A one-dimensional cluster A₃B₃ with contact forces

The real line holds three bosons A of mass 9 and three bosons B of mass 4. H = Σpᵢ²/2mᵢ + Σgᵢⱼδ(xᵢ − xⱼ) over 15 pairs (ħ = 1), where g(AA) = −1, g(AB) = −3 and g(BB) = −3. Is A₃B₃ stable, and where is the bottom E of its spectrum?

Decimal bounds, including those on the margin of stability, are rounded outwards (lower ones down, upper ones up). Percentages come from the printed bounds.

A pair of reduced mass μ has the cusp exp(−κ|x|), with κ = −μg: κ(AA) = 1 × 9/2 = 9/2, κ(AB) = 3 × 36/13 = 108/13 and κ(BB) = 3 × 2 = 6. So A₂ is bound at −½ × 9/2 × 1 = −9/4, AB is bound at −½ × 108/13 × 3 = −162/13 and B₂ is bound at −½ × 6 × 3 = −9.

Hall–Post: the internal kinetic energy is the sum of the pairs' relative ones with weights (mᵢ + mⱼ)/39, and each weight divides that pair's energy. That gives E ≥ −3 × (9/4)/(6/13) − 9 × (162/13)/(1/3) − 3 × 9/(8/39) = −25101/52 ≥ −482.7116.

Barta: E is at least the least Hψ/ψ of any positive ψ. The product ψ of the 15 cusps cancels every δ, and decays in each gap at the rate a = Σκ of the pairs spanning it. With vᵢ = −∂ᵢ ln ψ/mᵢ, the ten orderings up to reflection have
ordering | a | v | Hψ/ψ = −Σ½mv² | probability, rounded to sum to 1
AAABBB | 441/13, 765/13, 972/13, 804/13, 480/13 | −49/13, −36/13, −23/13, 42/13, 81/13, 120/13 | −4959/13 | 0.0743
AABABB | 441/13, 765/13, 813/13, 804/13, 480/13 | −49/13, −36/13, −12/13, 1/13, 81/13, 120/13 | −4527/13 | 0.0888
AABBAB | 441/13, 765/13, 813/13, 705/13, 480/13 | −49/13, −36/13, −12/13, 27/13, 25/13, 120/13 | −49995/169 | 0.1013
AABBBA | 441/13, 765/13, 813/13, 705/13, 441/13 | −49/13, −36/13, −12/13, 27/13, 66/13, 49/13 | −37899/169 | 0.1103
ABAABB | 441/13, 705/13, 813/13, 804/13, 480/13 | −49/13, −66/13, −12/13, 1/13, 81/13, 120/13 | −62091/169 | 0.0964
ABABAB | 441/13, 705/13, 813/13, 705/13, 480/13 | −49/13, −66/13, −12/13, 27/13, 25/13, 120/13 | −315 | 0.1099
ABABBA | 441/13, 705/13, 813/13, 705/13, 441/13 | −49/13, −66/13, −12/13, 27/13, 66/13, 49/13 | −41139/169 | 0.1196
ABBAAB | 441/13, 705/13, 813/13, 705/13, 480/13 | −49/13, −66/13, −27/13, 12/13, 25/13, 120/13 | −315 | 0.1099
BAAABB | 480/13, 705/13, 813/13, 804/13, 480/13 | −120/13, −25/13, −12/13, 1/13, 81/13, 120/13 | −74187/169 | 0.0885
BAABAB | 480/13, 705/13, 813/13, 705/13, 480/13 | −120/13, −25/13, −12/13, 27/13, 25/13, 120/13 | −65331/169 | 0.1010
The least value, in BAAABB, proves E ≥ −74187/169 ≥ −438.9764. The probabilities go as 1/Πa, and averaging with their unrounded values gives E ≤ −325.6355.

The v need not be a gradient. Squaring ∂ᵢ + mᵢvᵢ proves E ≥ −max Σ½mv² whenever the separation speeds of two neighbours, before and after their exchange, add up to at least −2g: 2 for AA, 6 for AB and 6 for BB. The optimum rounds to this, with v reversed and negated in mirror images.
ordering | v | Σ½mv²
AAABBB | −3.57, −2.57, −1.57, 2.79, 5.79, 8.79 | 335.31075
AABABB | −3.97, −2.97, −0.8, 0.84, 5.77, 8.77 | 335.4849
AABBAB | −4.25, −3.25, −0.94, 2.06, 3.13, 8.7 | 334.53295
AABBBA | −4.5, −3.5, −1.05, 1.95, 4.95, 5.38 | 335.3148
ABAABB | −4.39, −4.32, −0.49, 0.51, 5.56, 8.56 | 334.67455
ABABAB | −4.69, −4.55, −0.86, 1.95, 2.9, 8.55 | 335.37065
ABABBA | −4.93, −4.7, −1.15, 1.85, 4.85, 5.2 | 335.0733
ABBAAB | −4.93, −4.66, −1.66, 1.53, 2.53, 8.3 | 335.43255
BAAABB | −7.79, −1.86, −0.86, 0.14, 5.32, 8.32 | 335.4024
BAABAB | −8.09, −2.23, −1.23, 1.77, 2.59, 8.32 | 334.97935
In BAAABB, for instance, BA has 5.93 + 0.07 = 6 with ABAABB, AA has 2 × 1 = 2, AB has 5.18 + 0.82 = 6 with BAABAB and BB has 2 × 3 = 6. Hence E ≥ −335.4849.

For an upper bound, let the rate in a gap depend freely on the two groups that it separates: a = 39.3 for A–A₂B₃, 34.3 for B–A₃B₂, 63.3 for A₂–AB₃, 57.5 for AB–A₂B₂, 58.3 for B₂–A₃B, 71.9 for A₃–B₃ and 65.5 for A₂B–AB₂.
ordering | probability, rounded to sum to 1 | v | Σ½mv² | contacts Σga
AAABBB | 0.0855 | −131/30, −8/3, −43/45, 3.4, 6, 8.575 | 364.1 | −39.3 − 63.3 − 215.7 − 174.9 − 102.9 = −596.1
AABABB | 0.0938 | −131/30, −8/3, −0.55, 0.8, 6, 8.575 | 340.4 | −39.3 − 189.9 − 196.5 − 174.9 − 102.9 = −703.5
AABBAB | 0.0952 | −131/30, −8/3, −0.55, 2, 116/45, 8.575 | 303.4 | −39.3 − 189.9 − 196.5 − 172.5 − 102.9 = −701.1
AABBBA | 0.0830 | −131/30, −8/3, −0.55, 2, 4.55, 131/30 | 253.6 | −39.3 − 189.9 − 196.5 − 172.5 − 117.9 = −716.1
ABAABB | 0.1033 | −131/30, −4.55, −8/9, 0.8, 6, 8.575 | 352.7 | −117.9 − 172.5 − 65.5 − 174.9 − 102.9 = −633.7
ABABAB | 0.1047 | −131/30, −4.55, −8/9, 2, 116/45, 8.575 | 315.7 | −117.9 − 172.5 − 196.5 − 172.5 − 102.9 = −762.3
ABABBA | 0.0914 | −131/30, −4.55, −8/9, 2, 4.55, 131/30 | 266.0 | −117.9 − 172.5 − 196.5 − 172.5 − 117.9 = −777.3
ABBAAB | 0.1047 | −131/30, −4.55, −2, 8/9, 116/45, 8.575 | 315.7 | −117.9 − 172.5 − 196.5 − 57.5 − 102.9 = −647.3
BAAABB | 0.1184 | −8.575, −116/45, −8/9, 0.8, 6, 8.575 | 402.5 | −102.9 − 57.5 − 65.5 − 174.9 − 102.9 = −503.7
BAABAB | 0.1200 | −8.575, −116/45, −8/9, 2, 116/45, 8.575 | 365.5 | −102.9 − 57.5 − 196.5 − 172.5 − 102.9 = −632.3
The unrounded entries give E ≤ −331.4064, and sums of 3, 8 and 24 such functions, which lack in–out correlation between identical particles, give −331.9454, −332.1555 and −332.3095 (0.68 s).

Against E ≤ −332.3095, relative gaps are 45% for Hall–Post, 32% for Barta and 0.86% for the unrounded v, whose bound is −335.1579 (20 ms). Uncertified, the optimum's multipliers (and the trial state) give probability 0.132 (0.124) to BAABAB, 0.137 (0.121) to BAAABB and 0.108 (0.105) to ABAABB, the trial state's three likeliest orderings, while ⟨δ⟩ is 17.03 (17.73) for AA, 17.66 (17.47) for AB and 15.82 (15.57) for BB.

The same bound on the fragments gives thresholds of at least −206.7772 for A + A₂B₃, at least −176.8151 for B + A₃B₂, at least −113.2614 for AB + A₂B₂, at least −109.5658 for A₂ + AB₃, at least −80.8066 for A₂B + AB₂, at least −79.9144 for B₂ + A₃B and −45 for A₃ + B₃. So A₃B₃ is stable, by at least 125.5323, or about 38% of |E|.